Bounds on the spin states of a dimer of σ-, π- and δ-bonded ions with 13 electrons

The cluster has eight orbitals and 13 electrons, with model parameters in eV:
- ion A: orbitals σ, π, π′ and δ at ε = 0; U = 5, J = 0.8
- ion B: orbitals σ, π, π′ and δ at ε = −2; U = 5, J = 0.8
Each atom has Σ εᵢnᵢ + U Σ nᵢ↑nᵢ↓, plus Kanamori's (U − 5J/2)nᵢnⱼ − 2J Sᵢ·Sⱼ + J(c†ᵢ↑c†ᵢ↓cⱼ↓cⱼ↑ + h.c.) for each pair of its orbitals. The hopping −t Σσ (c†ᵢσ cⱼσ + h.c.) has t = 0.8 for A(σ)–B(σ); t = 0.4 for A(π)–B(π) and A(π′)–B(π′); t = 0.1 for A(δ)–B(δ).

E(S) is this finite model's lowest energy with total spin S, measured from 103.6 eV, the rounded minimum without hopping. Which spin is lowest, and how much of the Hilbert space does a proof need?

Bounds are rounded outwards (lower ones down, upper ones up, after a tiny safety margin that can shift even round values). Differences and percentages come from the printed numbers.

Write n(s) for an atom with n electrons and spin s. The atomic multiplets used below are
- A: 5(3/2) at 30.8; 5(1/2) at 33.2 and 35.6; 6(1) at 48.6; 6(0) at 50.2 and 53.4; 7(1/2) at 69; 8(0) at 92
- B: 5(3/2) at 20.8; 5(1/2) at 23.2 and 25.6; 6(1) at 36.6; 6(0) at 38.2 and 41.4; 7(1/2) at 55; 8(0) at 76

Sort the states of spin S into classes by the multiplet on each atom. If a state's parts have lengths xₖ, then ⟨H⟩ ≥ Σ fₖxₖ² − 2Σ τₖₗxₖxₗ, where fₖ is class k's atomic energy and τₖₗ, for l < k, is the norm of the hopping between two classes. So this comparison matrix's lowest eigenvalue bounds E(S) from below. H also conserves the parity of the electron count in each of {A(σ), B(σ)}, {A(π), B(π)}, {A(π′), B(π′)} and {A(δ), B(δ)}, so each parity sector can have its own matrix, and E(S) is at least the least of their bounds. Numerically a lowest state lies in (even, odd, even, even) for S = 1/2 and (odd, odd, odd, even) for S = 3/2. There the matrix has 10 classes for S = 1/2 and four classes for S = 3/2.

class | A B | f | τ to earlier rows, S = 1/2 | τ to earlier rows, S = 3/2 | x² at the bound, S = 3/2 | true weight
1 | 6(1) 7(1/2) | 0 | – | – | 0.806 | 0.812
2 | 6(0) 7(1/2) | 1.6 | – | no such state | – | –
3 | 7(1/2) 6(1) | 2 | 0.200 to 1, 0.931 to 2 | 1.09 to 1 | 0.142 | 0.140
4 | 5(3/2) 8(0) | 3.2 | no such state | 0.980 to 1 | 0.051 | 0.047
5 | 7(1/2) 6(0) | 3.6 | 0.931 to 1, 0.628 to 2 | no such state | – | –
6 | 6(0) 7(1/2) | 4.8 | 0.551 to 3, 0.362 to 5 | no such state | – | –
7 | 5(1/2) 8(0) | 5.6 | 0.831 to 1, 0.625 to 2 | no such state | – | –
8 | 7(1/2) 6(0) | 6.8 | 0.551 to 1, 0.362 to 2, 0.100 to 6 | no such state | – | –
9 | 5(1/2) 8(0) | 8 | 0.636 to 1, 0.418 to 2, 0.346 to 6 | no such state | – | –
10 | 8(0) 5(3/2) | 9.2 | no such state | 0.980 to 3 | 0.001 | 0.001
11 | 8(0) 5(1/2) | 11.6 | 0.831 to 3, 0.625 to 5 | no such state | – | –
12 | 8(0) 5(1/2) | 14 | 0.636 to 3, 0.418 to 5, 0.346 to 8 | no such state | – | –

With their entries unrounded, the matrices' lowest eigenvalues are at least −0.531 and −0.704. Next, keep all states below a cut in f. Alone they give an upper bound. Keeping their coupling to the rest, whose own block is replaced by floors from its comparison matrix, gives a lower bound. For S = 3/2 the cuts keep 24, 48, 52 and 56 of 56 states. The last row is a verified diagonalization, and the others took 0.3 s in all.

method | E(1/2) | E(3/2)
classes by charge alone | ≥ −0.881 | ≥ −0.704
classes by multiplet | ≥ −0.734 | ≥ −0.704
classes by multiplet and parity | ≥ −0.531 | ≥ −0.704
cut at 1 eV | [−0.531, 0.001] | [−0.704, 0.001]
cut at 3 eV | [−0.462, −0.146] | [−0.673, −0.481]
cut at 6 eV | [−0.456, −0.389] | [−0.673, −0.662]
cut at 10 eV | [−0.456, −0.449] | [−0.673, −0.672]
all states | [−0.4557, −0.4556] | [−0.6725, −0.6724]

For S = 3/2 the multiplet bound in the sector shown misses the last row's upper end by 0.0316 eV, or 4.7% of |E(3/2)|, which measures the gain from hopping. Making the true state's couplings between classes all negative changes nothing, so the slack comes from its parts not attaining the norms and floors. The ground state is a quartet, and the doublet is 216.7 to 216.9 meV higher. Given its upper bound, the rows down to classes by multiplet and parity already exclude the other spin shown.

With every hopping scaled, the bound by multiplet and parity and a numerical eigenvector give these brackets.

factor | E(1/2) | E(3/2) | width/|E(3/2)|
0.25 | [−0.0303, −0.0278] | [−0.0549, −0.0522] | 5.2%
0.5 | [−0.125, −0.112] | [−0.2073, −0.1975] | 5.0%
1.5 | [−1.224, −1.013] | [−1.335, −1.276] | 4.6%
2 | [−2.097, −1.723] | [−2.030, −1.942] | 4.5%